Hydrogen in a lens-shaped cavity

Hard paraboloids keep an electron to r + z < 1 and r − z < 2, with H = −½∇² − 1/r, in atomic units. Enclose E, the lowest level with L_z = 0, in the 3D continuum.

Bounds are rounded outwards (lower ones down, upper ones up), as are the least and greatest ratios before they are added. Gaps come from the printed numbers.

The cavity runs from z = −1 to 0.5, so the free atom gives E ≥ −0.5. The ball of radius 0.5 about the nucleus fits inside, so a local-energy bound in it gives E ≤ 14.75. The ball of radius 1.5 contains the cavity, so a local-energy bound in it gives E ≥ 0.4370.

With ξ = r + z, η = r − z and ψ = f(ξ)g(η), r(H − ε)ψ/ψ = α(ξ) + β(η) − 1, where
  αf = −ξf″ − f′ − ½εξf,
  βg = −ηg″ − g′ − ½εηg.
For positive f and g that vanish at the wall, min α + min β ≥ 1 proves E ≥ ε, and max α + max β ≤ 1 proves E ≤ ε, since (H − ε)ψ/ψ then has one sign (Barta). Put ξ = t in f and η = 2t in g, with derivatives in t from now on. When a quotient's numerator and denominator are expanded in t^j(1 − t)^(n − j), it is a weighted mean of the ratios of their coefficients.

At ε = 3.1:
  αf = −t f″ − f′ − 1.55t f, and a finite α needs f″(1) = −f′(1),
  f = (1 − t)(99 − 10t − 17t² + t³ + t⁴) = 99 − 109t − 7t² + 18t³ − t⁵,
  α = (109 − 16.45t − 9.5t² + 1.35t³ − 1.55t⁴ − 1.55t⁵)/(99 − 10t − 17t² + t³ + t⁴),
  with ratios 109/99 ≈ 1.1010, 528.55/485 ≈ 1.0898, 1014.7/933 ≈ 1.0876, 964.15/880 ≈ 1.0956, 451.85/407 ≈ 1.1102, 81.3/74 ≈ 1.0986.
  βg = −½t g″ − 0.5g′ − 3.1t g, and a finite β needs g″(1) = −g′(1),
  g = (1 − t)(12 + 14t − 5t² − 8t³ + 3t⁴) = 12 + 2t − 19t² − 3t³ + 11t⁴ − 3t⁵,
  β = (−1 − 0.2t + 7.1t² − 22t³ + 24.8t⁴ − 9.3t⁵)/(12 + 14t − 5t² − 8t³ + 3t⁴),
  with ratios −1/12 ≈ −0.0833, −5.2/74 ≈ −0.0703, −3.7/171 ≈ −0.0216, −11.9/181 ≈ −0.0657, −3.7/88 ≈ −0.0420, −0.6/16 ≈ −0.0375.
Since 1.087 − 0.084 > 1, E ≥ 3.1.

At ε = 3.3:
  αf = −t f″ − f′ − 1.65t f,
  f = (1 − t)(24 − 2t − 5t² + t³) = 24 − 26t − 3t² + 6t³ − t⁴,
  α = (26 − 1.6t − 12.7t² + 8.25t³ − 1.65t⁴)/(24 − 2t − 5t² + t³),
  with ratios 26/24 ≈ 1.0833, 102.4/94 ≈ 1.0894, 138.5/133 ≈ 1.0414, 82.05/81 ≈ 1.0130, 18.3/18 ≈ 1.0167.
  βg = −½t g″ − 0.5g′ − 3.3t g,
  g = (1 − t)(16 + 19t − 4t² − 14t³ + 5t⁴) = 16 + 3t − 23t² − 10t³ + 19t⁴ − 5t⁵,
  β = (−1.5 − 8.3t + 26.8t² − 49.3t³ + 46.2t⁴ − 16.5t⁵)/(16 + 19t − 4t² − 14t³ + 5t⁴),
  with ratios −1.5/16 ≈ −0.0938, −15.8/99 ≈ −0.1596, −21.4/232 ≈ −0.0922, −33.7/248 ≈ −0.1359, −12.7/121 ≈ −0.1050, −2.6/22 ≈ −0.1182.
Since 1.090 − 0.092 < 1, E ≤ 3.3.

Polynomials fitted to flatten α and β do better, and are checked exactly. Numerical solutions guide the fits and each ε. The ranges are taken at ε ≈ E, and gaps are relative to the rise 3.69 above the free level. Degree 2 gave no enclosure.
degree | range of α | range of β | lower | upper | relative gap | seconds
3 | 0.18 | 0.21 | 2.72 | 3.69 | 0.26 | 0.09
4 | 0.013 | 0.18 | 2.92 | 3.46 | 0.15 | 0.1
6 | 4.3e-5 | 0.0026 | 3.1838 | 3.1905 | 0.0018 | 0.1
8 | 8.0e-8 | 2.1e-5 | 3.187107 | 3.187161 | 1.5e-5 | 0.2
11 | 6.2e-12 | 2.4e-9 | 3.1871341785 | 3.1871341847 | 1.7e-9 | 0.2
α and β approach the separation constants 1.085 and −0.085 (uncertified).

Varying the limit on r + z:
limit on r + z | lower | upper
0.7 | 5.03636 | 5.03637
0.9 | 3.68069 | 3.68070
1 | 3.18713 | 3.18714
1.4 | 1.89954 | 1.89955